Free energy of the spin-½ Heisenberg antiferromagnet in a field on the edge-decorated triangular lattice at T = 4

The infinite edge-decorated triangular lattice has sites A, B, C and D in each cell (x,y). The bonds are A–B, A–B(−1,0), B–C, B–C(1,−1), B–D, B–D(0,−1) and their translates, where a bare letter means cell 0. Each site has Pauli matrices σ = (X, Y, Z), and H is the sum of σᵢ·σⱼ over bonds and −2 Zᵢ over sites. Bound f = −T ln tr e^(−H/T) per site.

Bounds are rounded outwards (lower ones down, upper ones up). Gaps and their scale Δ come from the printed numbers, and Δ is rounded up.

Cover the lattice with copies of a tile of N sites. The product of their Gibbs states gives Nf ≤ −T ln tr e^(−H_tile/T) + ⟨cut bonds⟩ (Gibbs–Bogoliubov). For a lower bound, put bonds related by H's symmetries in one class, and divide each coupling in the tile by the share of its class that the tiles keep. H is then the mean of that tiling's symmetric images, and as f is concave in H, Nf is at least the scaled tile's free energy.

The tile 1 = A, 2 = B, 3 = C, 4 = D has these levels, with Sᶻ = ΣZᵢ/2.
total spin 0: −3 (×2)
total spin 1: −5, 1 (×2)
total spin 2: 3
These are without the field, which adds −4 Sᶻ.
The trace is e^(9/4) + 2e^(5/4) + 4e^(3/4) + 2e^(1/4) + 2e^(−1/4) + … ≈ 30.345, and the cut bonds add 0.1389, so f ≤ −3.3779. Scaling 1–2, 2–3, 2–4 by 2 makes the trace e^(7/2) + e^(5/2) + 3e^(3/2) + 3e^(1/2) + 3e^(−1/2) + … ≈ 66.29, so f ≥ −4.1941.

These are the bounds from the most compact tiles found, with times that leave out that search.
N | bonds kept | f ≥ | f ≤ | time
4 | 3 of 6 | −4.1941 | −3.3779 | 0.02 s
8 | 7 of 12 | −4.0337 | −3.4283 | 0.05 s
12 | 12 of 18 | −3.9254 | −3.4663 | 3 s

Now order the sites by y, then x, then letter. Give each a shield, a few earlier sites, and let h be its bonds to earlier sites plus its field. By strong subadditivity, f is at least the mean over sites of ⟨h⟩ − T[S(site and shield) − S(shield)]. Each term alone is at least −T ln λmax(R), where R is e^(−h/T) traced over the site.
A has the earlier neighbour B(−1,0), and R has eigenvalues 2.206, 2.788. Its shield then grows by C(1,−1), D(0,−1), D(−1,0).
B has the earlier neighbours A, C(1,−1), D(0,−1), and R has eigenvalues 2.206 (×2), 2.575, 2.788 (×2), 3.186, 3.847, 4.560. Its shield then grows by D(−1,0).
C has the earlier neighbour B, and R has eigenvalues 2.206, 2.788. Its shield then grows by D(−1,0), C(−1,0), D(−2,0).
D has the earlier neighbour B, and R has eigenvalues 2.206, 2.788. Its shield then grows by C, D(−1,0), C(2,−1).
So −ln(2.788 × 4.560 × 2.788 × 2.788) gives f ≥ −4.60. The Markov entropy decomposition instead minimizes that mean over density matrices that agree wherever their images under H's symmetries overlap, with shields grown to k sites. Its gap to the best tiling's f ≤ −3.4663 is given relative to Δ = 0.933, the most that the best lower bound lets f lie below −T ln 2.
k | unknown averages | f ≥ | gap/Δ | time
1 | 25 | −3.8373 | 40% | 0.2 s
2 | 37 | −3.7246 | 28% | 0.2 s
3 | 87 | −3.7146 | 27% | 0.2 s
4 | 414 | −3.7050 | 26% | 1 s

These are some uncertified averages in the density matrices that attain those bounds, with a dash where none of them holds the sites.
average | k = 1 | k = 2 | k = 4
⟨XX⟩ on A, B | −0.327 | −0.281 | −0.264
⟨ZZ⟩ on A, B | −0.348 | −0.314 | −0.305
⟨Z⟩ on A | 0.414 | 0.449 | 0.453
⟨Z⟩ on B | −0.143 | −0.169 | −0.175
⟨ZZ⟩ on A, C(1,−1) | 0.419 | 0.265 | 0.255
⟨ZZ⟩ on B(−1,0), C(1,−1) | – | −0.283 | −0.166
⟨ZZ⟩ on A, D(0,−1) | 0.419 | 0.269 | 0.245
⟨ZZ⟩ on B, D(−1,0) | – | −0.291 | −0.110

With translations as the only lattice symmetry, k = 3 gives −3.7186. For comparison, the high-temperature series −T ln 2 − (17/4)T⁻¹ + (9/2)T⁻² − (139/24)T⁻³ is no bound. It is set beside the bounds on f here.
T | k = 3 ≥ | tiles ≤ | series
16 | −11.342 | −11.291 | −11.340
8 | −6.029 | −5.921 | −6.017
4 | −3.715 | −3.466 | −3.644
2 | −3.156 | −2.666 | −3.110
1 | −3.235 | −2.633 | −6.235